Moment hierarchy for a compass-type model on the square lattice, K = −1

Spins 1/2 with Pauli matrices σ = (X, Y, Z) sit on the infinite square lattice. Its 2D cell has three sites (A1 to A3), and A2(1,0) is A2 shifted by (1,0) cells. Each cell's six bonds are equivalent, with K = −1: x-bonds A1–A2, A1–A2(1,0); y-bonds A1–A3(0,1), A1–A3(1,1); z-bonds A2–A3, A2–A3(1,0).
H = Σ K σᵞᵢσᵞⱼ counts each bond once. Here γ is the bond's own axis. Bound the ground-state energy per site, e.

Bounds are rounded outwards (lower ones down, upper ones up). Gaps and percentages come from the printed numbers.

Let k be the mean of ⟨σᵞσᵞ⟩ over the bonds. Then e = −2k. A symmetry that permutes the bonds' axes permutes X, Y and Z with them, by a rotation that includes time reversal if the permutation is odd. Squares give a first bound. Products are symmetrized, so that anticommuting strings cancel, and a string outside H is bounded by ±1.
Call A1 site 0 and A2, A2(1,0), A3(0,1), A3(1,1) sites 1 to 4, with T₁ = X₀X₁+X₀X₂+Y₀Y₃+Y₀Y₄. For V = −2.8 + T₁,
  0 ≤ V² = 7.84 − 5.6 T₁ + T₁².
On average T₁ = 4k and T₁² ≤ 8, so −22.4 k ≥ −15.84.
Multiplying by 5/56 gives e ≥ −1.4143.

Any state bounds e from above. These repeat a unit along the given cell vectors, perhaps with commuting or disjoint gates on top, so that interval arithmetic can evaluate them on the infinite lattice.
optimized unit | repeated by | e ≤
three unentangled spins | (1,0) (0,1) | −1 + 10⁻⁶
three spins with 6 commuting gates exp(−iθSᶻSᶻ), one a bond, in local axes | (1,0) (0,1) | −1.0790
one 15-site cluster | (3,−1) (2,1) | −1.0785
one 15-site cluster joined by three 4-site and one 3-site gate | (3,−2) (1,1) | −1.0982

The matrix ⟨P†Q⟩ over any list of operators is positive semidefinite in every state. A ground state averaged over symmetries keeps its energy, so entries can be equated under translations and 12 point operations, and many vanish or coincide by spin symmetries and time reversal. Optimizing over the remaining entries, or moments, is a semidefinite program, whose dual certificate is verified in interval arithmetic. The list is centred on A1, with 1 included, and reach is the sum of an operator's sites' distances from the centre, in bonds. For example, with A1, A2, A3(0,1), A2(1,0) as sites 0 to 3, the matrix's real part includes
P \ Q | X₀ | X₁ | X₃ | iZ₀Y₂
X₀ | 1 | k | k | k
X₁ | k | 1 | ⟨X₁X₃⟩ | 0
X₃ | k | ⟨X₁X₃⟩ | 1 | 0
iZ₀Y₂ | k | 0 | 0 | 1

rung | operators added (how many) | moments | e ≥ | relative gap to −1.0982 | seconds
1 | X, Y, Z to reach 1 (15); H's own bond strings to reach 1 (4) | 3 | −1.4143 | 29% | <0.1
2 | X, Y, Z to reach 8 (435); H's own bond strings to reach 13 (196) | 300 | −1.4143 | 29% | 1
3 | other Pauli strings on bonds to reach 15 (2048) | 470 | −1.2129 | 10% | 1
4 | products of spins two steps apart to reach 4 (414) | 988 | −1.1978 | 9.1% | 4
5 | three-spin products to reach 4 (594) | 1293 | −1.1713 | 6.7% | 6
6 | H's own bond strings to reach 15 (256); products of spins two steps apart to reach 10 (2142); three-spin products to reach 6 (1674) | 3567 | −1.1671 | 6.3% | 46
Three-spin products live on connected triples.

Starting from rung 5's −1.1713, each group of operators is either dropped or extended by one shell, and the extensions' gains were used to choose rung 6:
operators | e ≥ if dropped | next reach (how many) | moments | e ≥ if extended
X, Y, Z | −1.1732 | not run | – | –
H's own bond strings | −1.1733 | 15 (256) | 1438 | −1.1712
other Pauli strings on bonds | −1.1808 | not run | – | –
products of spins two steps apart | −1.1766 | 6 (846) | 1494 | −1.1695
three-spin products | −1.1978 | 5 (918) | 1773 | −1.1708
Dropping three-spin products costs most, 0.0265 or 36% of that rung's gap. Of the extensions that were run, that of products of spins two steps apart gains most, 0.0018 or 2.5% of that rung's gap. Adding other Pauli strings on bonds gained 0.2014 at first, but only 0.0095 of that is lost by dropping them now.

Rung 6 raises the −1.4143 worked out above to −1.1671, with a separate certificate that isn't printed. So −1.1671 ≤ e ≤ −1.0982, which is 0.0982 to 0.1671 below the unentangled state's −1. Diagonalizing 12 sites with periods (3,−1) (1,1) gives an uncertified −1.1163.